Zero-range trimers of two identical ⁷Li bosons and one ⁴He atom

Two identical ⁷Li bosons and one ⁴He atom are at rest in the continuum, with orbital angular momentum L = 0. Units are such that ħ²/2m = 4/7 and 1. The ⁷Li–⁴He and ⁷Li–⁷Li pairs have zero-range s-wave forces, which act only while the third particle's wave number q is below Λ = 1. The scattering length is a₁ = −50, −100, −1000, ∞, 1000, 300 or 20 for the first, with a₂ = −300. Enclose the trimers' energies E = −B.

Bounds and ranges are rounded outwards (lower ends down, upper ends up), with λ and each entry of Schur's maximum rounded up. Percentage excesses come from the printed bounds.

Counting levels. Below the dimer threshold, the number of levels under −B equals the number of eigenvalues above 1 of the Skorniakov–Ter-Martirosian kernel K(q, q′) on 0 < q < Λ (Birman–Schwinger). With k = ħ²/2m, a pair ij and its spectator l have kinetic energy κp² + νq², where κ = kᵢ + kⱼ and ν = kₗ + kᵢkⱼ/κ, and d(q) is the pair's inverse scattering amplitude. Passing a particle k from a pair κ to a pair κ′ contributes w/(π sin φ) times the Legendre function Q₀(z) = artanh(1/z), where sin φ = k/√(κκ′) and w counts the exchanges:
⁷Li–⁴He has κ = 11/7 and ν = 72/77, so d₁(q) = √((72/121)q² + (7/11)B) − 1/a₁;
⁷Li–⁷Li has κ = 8/7 and ν = 9/7, so d₂(q) = √((9/8)q² + (7/8)B) − 1/a₂;
w = 1 and sin φ ≈ 0.6364 give K₁₁ ≈ 0.5002 Q₀[((11/7)q² + (11/7)q′² + B)/(2qq′)]/√(d₁(q) d₁(q′));
w = √2 and sin φ ≈ 0.4264 give K₁₂ ≈ 1.056 Q₀[((8/7)q² + (11/7)q′² + B)/((8/7)qq′)]/√(d₁(q) d₂(q′)).
K is symmetric, and its other blocks vanish. These decimals are rounded, and everything is calculated from the unrounded κ, ν and sin φ.

Scale invariance. At B = 1/a = 0 and without the cut-off, each block multiplies q^(is − 1/2) by 2w sinh(φs)/[s sin 2φ cosh(πs/2)], with q measured in units of √κ. At s = 0 these form the matrix [1.4052, 1.6152; 1.6152, 0], whose top eigenvalue is at most λ = 2.464. It falls to 1 at s₀ ∈ [1.02430, 1.02431], so when every a is infinite there is an Efimov tower, with energy ratios tending to exp(2π/s₀) ≈ 461.3. Since Q₀ is positive and falls as B grows, Schur's test rules out levels below −B if d(q) ≥ λq√(ν/κ) for all q < Λ. Take a₁ = ∞. The worst q is Λ, so B ≤ max of κ(λΛ√(ν/κ) + 1/a)² − νΛ², that is of 4.75 and 6.51.

Sharper tests. A trace of K² or K⁴ below 1 also excludes levels. For two-sided bounds, K is interpolated at n Gauss points on each of about 6 panels (more at shallower depths). Analyticity bounds the error in the Hilbert–Schmidt norm by a δ ∝ 3⁻ⁿ, and no eigenvalue moves by more. For the lowest level:
test | B ≥ | B ≤ | its excess over the best lower bound | time
Schur's test | – | 6.51 | 13709% | <0.01 s
tr K² < 1 | – | 0.0693 | 47% | 0.08 s
tr K⁴ < 1 | – | 0.048857 | 3.6% | 0.07 s
n = 7, δ ≈ 0.054 | 0.025 | 0.082 | 74% | 0.2 s
n = 10, δ ≈ 0.0020 | 0.0466 | 0.0477 | 1.2% | 0.1 s
n = 14, δ ≈ 2.5×10⁻⁵ | 0.047135 | 0.047149 | 0.015% | 0.1 s
n = 19, δ ≈ 1.0×10⁻⁷ | 0.04714189 | 0.04714205 | 0.00034% | 0.2 s
At that level K's largest eigenvalues in size are about 1.000, −0.427, 0.197, −0.078 and 0.039; all but the 1 are slack in the traces. The leading eigenvector is 70% ⁷Li–⁴He and 30% ⁷Li–⁷Li. As the depth below threshold shrinks, the three highest eigenvalues rise (uncertified; the trace runs over all, unrounded):
depth | first | second | third | tr K²
5 | 0.0459 | 0.00020 | 1.3×10⁻⁶ | 0.002491
0.5 | 0.3894 | 0.0232 | 0.00164 | 0.1803
0.05 | 0.9859 | 0.1907 | 0.0373 | 1.193
0.005 | 1.441 | 0.4850 | 0.1525 | 2.755
0.0005 | 1.726 | 0.7910 | 0.3271 | 4.391
5×10⁻⁶ | 1.991 | 1.239 | 0.6967 | 7.191
5×10⁻⁸ | 2.052 | 1.428 | 0.9466 | 8.855

The spectrum, with n = 19 (14 for the last column) and up to five levels. Depths are measured from the threshold.
a₁ | threshold B | depths of the levels | any other is shallower than
−50 | 0 | [0.03978, 0.03979] | 9×10⁻¹⁰
−100 | 0 | [0.04337, 0.04338] | 9×10⁻¹⁰
−1000 | 0 | [0.04675, 0.04676]; [6.400×10⁻⁵, 6.401×10⁻⁵] | 9×10⁻¹⁰
∞ | 0 | [0.04714, 0.04715]; [8.156×10⁻⁵, 8.157×10⁻⁵]; [1.189×10⁻⁸, 1.191×10⁻⁸] | 9×10⁻¹⁰
1000 | 1.571×10⁻⁶ | [0.04752, 0.04753]; [9.942×10⁻⁵, 9.943×10⁻⁵]; [2.763×10⁻⁷, 2.764×10⁻⁷] | 9×10⁻¹⁰
300 | 1.746×10⁻⁵ | [0.04841, 0.04842]; [0.0001363, 0.0001364] | 2×10⁻⁹
20 | 0.003929 | [0.06455, 0.06456]; [8.292×10⁻⁵, 8.293×10⁻⁵] | 4×10⁻⁷
At a₁ = −50, −100 and −1000 the trimer is Borromean, as no pair binds.